Proving the ground-state spin of a seven-site cluster with 14 bonds as the repulsion varies

The seven sites have one orbital each, and the 14 bonds are 1–2–…–7, 2–5, 2–6, 2–7, 3–6, 3–7, 4–6, 4–7 and 5–7. The Hamiltonian is H = −t Σ hᵢⱼ + Σ εᵢnᵢ + U Σ nᵢ↑nᵢ↓, where hᵢⱼ = Σσ (c†ᵢσ cⱼσ + h.c.) hops along a bond. Here t = −1, so energies are in units of |t|. The site energy εᵢ is −3 on site 4, and 0 elsewhere.

E(S) is the finite model's lowest energy with six electrons and total spin S. Which spin is lowest at each point of 1 ≤ U ≤ 8?

Lower bounds are rounded down, intervals where the spin is proved are rounded inwards, and those that contain a crossing outwards. Percentages come from the printed intervals.

The one-electron levels are −3.792, −1.590, −1.304, −1, 0, 0.554 and 4.133, so six free electrons close a shell below a gap of 0.304. Values on a grid prove nothing in between, but each E is a minimum of functions linear in U, and so is concave. It therefore lies above the chord through any two lower bounds, between their points, and below the straight line ⟨H(U)⟩ of any one trial state, whose slope is that state's number of doubly occupied sites. The lower bounds below come from verified Cholesky factorizations (the numbers of multiplets are 490 for S = 0 and 588 for S = 1; 2.4 s in all), and the lines from the lowest state at each point, rounded upwards.

U | E(0) ≥ | line above E(0) | E(1) ≥ | line above E(1) | other spins ≥
1 | −11.8793 | −13.2339 + 1.3547U | −11.7955 | −13.0024 + 1.207U | −10.6109
2 | −10.6426 | −12.8928 + 1.1252U | −10.6567 | −12.7948 + 1.0692U | −9.7975
2.5 | −10.1068 | −12.653 + 1.0186U | −10.1408 | −12.6236 + 0.9932U | −9.4220
3 | −9.6714 | −12.0895 + 0.8061U | −9.6654 | −12.382 + 0.9056U | −9.0758
4 | −8.9778 | −11.3142 + 0.5842U | −8.8940 | −11.2312 + 0.5844U | −8.5012
5 | −8.4881 | −10.5155 + 0.4056U | −8.4449 | −10.2241 + 0.3559U | −8.1076
5.6 | −8.2690 | −10.1063 + 0.3281U | −8.2538 | −9.8504 + 0.2852U | −7.9461
6 | −8.1462 | −9.869 + 0.2872U | −8.1472 | −9.642 + 0.2492U | −7.8612
6.5 | −8.0135 | −9.6089 + 0.2455U | −8.0320 | −9.4167 + 0.2131U | −7.7746
8 | −7.7135 | −9.0175 + 0.1631U | −7.7712 | −8.9063 + 0.1419U | −7.5989

The lines above E(1) from U = 6.5 and 8 meet at U ≈ 7.1685, at a height of −7.8891. The nearest rival chord, under E(0), is at −7.8798 there and clears both ends too, so S = 1 on that whole interval. Between U = 4 and 3, the chord under E(1) minus the line −11.3142 + 0.5842U above E(0) goes from 0.0834 to −0.1038, which gives S = 0 from 4 down to 3.56. Between U = 2 and 1, the chord under E(0) minus the line −12.7948 + 1.0692U above E(1) goes from 0.0138 to −0.1537, which gives S = 1 from 2 down to 1.92. The points were chosen one at a time, each near the middle of a long stretch that was still open. Using every interval's chords and the lines from its two ends, they decide this much:

point added | proved | share of the range left open
1 and 8 | S = 0 on (1, 1.1); S = 1 on (7.88, 8) | 97%
4 | S = 0 on (1, 1.21) and (3.79, 4.27); S = 1 on (7.67, 8) | 85%
6 | S = 0 on (1, 1.21) and (3.79, 4.39); S = 1 on (6, 6.01) and (7.23, 8) | 77%
2 | S = 0 on (1, 1.38) and (3.72, 4.39); S = 1 on (1.92, 2.05), (6, 6.01) and (7.23, 8) | 72%
3 | S = 0 on (1, 1.38), (2.97, 3.16) and (3.56, 4.39); S = 1 on (1.92, 2.14), (6, 6.01) and (7.23, 8) | 66%
5 | S = 0 on (1, 1.38), (2.97, 3.16) and (3.56, 5.39); S = 1 on (1.92, 2.14), (6, 6.01) and (7.23, 8) | 51%
6.5 | S = 0 on (1, 1.38), (2.97, 3.16) and (3.56, 5.39); S = 1 on (1.92, 2.14) and (6, 8) | 34%
2.5 | S = 0 on (1, 1.38), (2.96, 3.16) and (3.56, 5.39); S = 1 on (1.92, 2.82) and (6, 8) | 24%
5.6 | S = 0 on (1, 1.38), (2.96, 3.16) and (3.56, 5.93); S = 1 on (1.92, 2.82) and (5.99, 8) | 16%

The singlet and the triplet cross somewhere in 1.38 ≤ U ≤ 1.92. At U = 2 their lines' slopes are 1.1252 and 1.0692, so raising U favours the triplet. The triplet and the singlet cross somewhere in 2.82 ≤ U ≤ 2.96. At U = 3 their lines' slopes are 0.9056 and 0.8061, so raising U favours the singlet. The singlet and the triplet cross somewhere in 5.93 ≤ U ≤ 5.99. At U = 6 their lines' slopes are 0.2872 and 0.2492, so raising U favours the triplet.